The magnetization curve of a spin-(½, 1, ½) Heisenberg strip with three sites and two octagons per cell

Each cell n ∈ ℤ has spins aₙ, bₙ and cₙ of lengths ½, 1 and ½ (ħ = 1), and

H = H₀ − h Sᶻ_total, with H₀ = Σₙ [aₙ·bₙ + bₙ·cₙ₊₁ + aₙ·cₙ + cₙ·aₙ₊₂].

Bound M, the ground state's Sᶻ per cell, for h ≥ 0.

Bounds on energies, M and h are rounded outwards (lower ones down, upper ones up). Widths come from the printed bounds.

Let e(h) be the ground-state energy per cell. At h = 2.7, the translates of

K = 0.7 a₂·b₂ + 0.3 a₃·b₃ + b₂·c₃ + a₃·c₃ + c₁·a₃ − 0.9 aᶻ₂ − 1.8 aᶻ₃ − 2.4 bᶻ₂ − 0.3 bᶻ₃ − 0.7 cᶻ₁ − 0.1 cᶻ₂ − 1.9 cᶻ₃

add up to H. The lowest sectors of K begin at −3.996 for total Sᶻ = ½ (66 states), −4.220 for 3/2 (47), −4.320 for 5/2 (23) and −4.340 for 7/2 (7). So e(2.7) ≥ −4.340.

Below, L ≤ e comes in the same way from clusters of up to ten spins, with optimized weights. These are separate certificates, which are not printed, and L(2.7) = −4.247 improves on the bound from K. A matrix-product state with ⟨H₀⟩ ≤ ε and magnetization m (both rounded safely) gives e ≤ U = ε − hm, rounded up. Reversing all spins shows that M ≥ 0 for h > 0. A ground state at h is a trial state at h′, so (h′ − h)M ≤ U(h) − L(h′), and the best h′ on each side gives the last column. A cluster certificate proves M = 2 for h > 3.415.

h | ε | m | U | L | proved M
0 | −2.1801 | 0 | −2.1801 | −2.295 | within ±0.36
0.3 | −2.1618 | 0.081 | −2.1861 | −2.319 | 0 to 0.58
0.6 | −2.0582 | 0.3086 | −2.2433 | −2.394 | 0 to 0.79
0.9 | −1.8925 | 0.5311 | −2.3704 | −2.53 | 0.08 to 0.94
1.2 | −1.7041 | 0.7112 | −2.5575 | −2.716 | 0.27 to 1.09
1.5 | −1.492 | 0.8687 | −2.795 | −2.954 | 0.44 to 1.20
1.8 | −1.2651 | 1.0065 | −3.0768 | −3.216 | 0.60 to 1.31
2.1 | −1.0155 | 1.1345 | −3.3979 | −3.532 | 0.75 to 1.42
2.4 | −0.7202 | 1.2657 | −3.7578 | −3.869 | 0.90 to 1.53
2.7 | −0.3624 | 1.4058 | −4.158 | −4.247 | 1.04 to 1.63
3 | 0.1234 | 1.5759 | −4.6043 | −4.67 | 1.22 to 1.77
3.3 | 0.9202 | 1.8279 | −5.1118 | −5.134 | 1.47 to 1.97
3.6 | 1.5 | 2 | −5.7 | −5.7 | 2

The trial magnetization rises at every step of this grid until it saturates.

At h = 1.8, the rows 0.9 and 2.7 give (−2.53 + 3.0768)/0.9 ≤ M ≤ (−3.0768 + 4.247)/0.9. That interval depends on the cluster (a run of sites in the order a₁, b₁, c₁, a₂, …) as follows. The row c₁…c₃ beats the −4.340 of K on the same cluster, because K has simple weights in place of the optimal ones.

best of up to three clusters of each length, by the sum of both L | L(0.9) | L(2.7) | M(1.8) | width, as a part of saturation | time
b₁…a₃ | −3.212 | −4.537 | 0 to 1.63 | 82% | 0.09 s
c₁…c₃ | −2.619 | −4.302 | 0.50 to 1.37 | 44% | 0.3 s
c₁…a₄ | −2.619 | −4.3 | 0.50 to 1.36 | 43% | 0.5 s
b₁…a₄ | −2.547 | −4.291 | 0.58 to 1.35 | 39% | 1 s
first table (up to 10 spins) | −2.53 | −4.247 | 0.60 to 1.31 | 36% | 3 s

The rounded table can't prove an exactly flat plateau, but it limits how wide one can be. A state of magnetization M has ⟨H₀⟩ ≥ L + hM for every row of the first table. To be a ground state it must lie at or below every trial energy, which is possible only between the fields listed here for chosen values of M.

M | ⟨H₀⟩ ≥ | lowest h | highest h
0 | −2.295 | 0 | (−1.8925 + 2.295)/0.5311 ≤ 0.76
1 | −1.416 | (−1.416 + 1.8925)/(1 − 0.5311) ≥ 1.01 | (−0.3624 + 1.416)/(1.4058 − 1) ≤ 2.60